Chiral XY chain in the potential 0.6(1 − cos x) + 0.2(1 − cos 3x)

An infinite classical chain has planar spins at angles xᵢ, and H = Σ [W(xᵢ₊₁ − xᵢ) + V(xᵢ)], with W(d) = 1 − cos(d − a) and V(x) = 0.6(1 − cos x) + 0.2(1 − cos 3x). Bound the least energy per site, E₀, over all configurations and mean twists, for a = 30°, 55°, 95°, 125°, 150° and 165°.

Bounds are rounded outwards (lower ones down, upper ones up). Gaps come from the printed bounds.

Give the link from x to y the energy W(y − x) + (V(x) + V(y))/2 + u(y) − u(x). For any bounded u the last two terms telescope, so the cheapest link bounds E₀ from below. The symmetry (x, y) → (−y, −x) allows an odd u, so take u = Σ bₘ sin mx, with m = 1 to n. A linear program chooses the bₘ, and interval arithmetic on a refined grid, with a bound on the curvature between its points, proves each minimum. By periodicity only |y − x − a| ≤ π matters.

For a = 30°, the trial state, from a search of periodic ones, has every x = 0°. It gives E₀ ≤ 0.13398, while one with a mean step of 51.4° lies 378% higher (such comparisons use unrounded energies, and omit rivals with periods over 7 sites, which can lie closer or slightly lower). With u = 0 a cheapest link runs from about −9° to 9°, and changes sin x by 0.31, which a chain cannot do on average. Percentages are relative to the upper bound.

n | bₘ | lower bound | gap
0 | – | 0.0508 | 62%
1 | 0.5 | 0.13397 | 0.0075%

For a = 55°, the trial state has every x = 0°. It gives E₀ ≤ 0.42643, while states with mean steps of 51.4° and 60° lie 43% and 51% higher. With u = 0 a cheapest link runs from about −18° to 18°, and changes sin x by 0.62.

n | bₘ | lower bound | gap
0 | – | 0.166 | 61%
1 | 0.587 | 0.4041 | 5.2%
2 | 0.665, 0.075 | 0.42641 | 0.0047%

For a = 95°, the trial state takes x = 22.4°, 118.1°, 241.9°, 337.6° and repeats 360° further on, a mean step of 90°. It gives E₀ ≤ 0.64662, while states with mean steps of 102.9° and 120° lie 1.4% and 3.9% higher. With u = 0 a cheapest link runs from about −94° to 0°, and changes sin x by 1.0. A step is skipped if the linear program's unrounded optimum gains under 0.1% on the step before.

n | bₘ | lower bound | gap
0 | – | 0.400 | 38%
1 | 0.225 | 0.6030 | 6.7%
2 | – | gains under 0.1% | –
3 | 0.2393, 0.0413, −0.0640 | 0.63687 | 1.5%
5 | not listed | 0.64577 | 0.13%

For a = 125°, the trial state takes x = 113.4°, 246.6°, 360° and repeats 360° further on, a mean step of 120°. It gives E₀ ≤ 0.58377, while states with mean steps of 102.9° and 144° lie 20% and 29% higher. With u = 0 a cheapest link runs from about −110° to 7°, and changes sin x by 1.1.

n | bₘ | lower bound | gap
0 | – | 0.434 | 26%
1 | 0.1505 | 0.58117 | 0.45%
2 | 0.1403, −0.0132 | 0.58182 | 0.33%
3 | 0.1491, −0.0133, 0.0243 | 0.58372 | 0.0086%

For a = 150°, the trial state takes x = 0°, 112.8°, 247.2° and repeats 360° further on, a mean step of 120°. It gives E₀ ≤ 0.71230, while states with mean steps of 144° and 154.3° lie 0.33% and 1.6% higher. With u = 0 a cheapest link runs from about −121° to 14°, and changes sin x by 1.1.

n | bₘ | lower bound | gap
0 | – | 0.523 | 27%
1 | 0.097 | 0.6224 | 13%
2 | 0.0833, −0.0269 | 0.6250 | 12%
3 | 0.097, −0.041, 0.073 | 0.6808 | 4.4%
5 | not listed | 0.6980 | 2.0%
8 | not listed | 0.71050 | 0.25%

For a = 165°, the trial state takes x = −23.3°, 132.2° and repeats 360° further on, a mean step of 180°. It gives E₀ ≤ 0.73238, while states with mean steps of 154.3° and 144° lie 1.1% and 5.7% higher. With u = 0 a cheapest link runs from about −127° to 18°, and changes sin x by 1.1.

n | bₘ | lower bound | gap
0 | – | 0.603 | 18%
1 | 0.065 | 0.6725 | 8.2%
2 | 0.052, −0.041 | 0.6761 | 7.7%
3 | 0.052, −0.056, 0.022 | 0.7043 | 3.8%
5 | not listed | 0.7184 | 1.9%
8 | not listed | 0.72912 | 0.45%

The lower bounds took 6 s.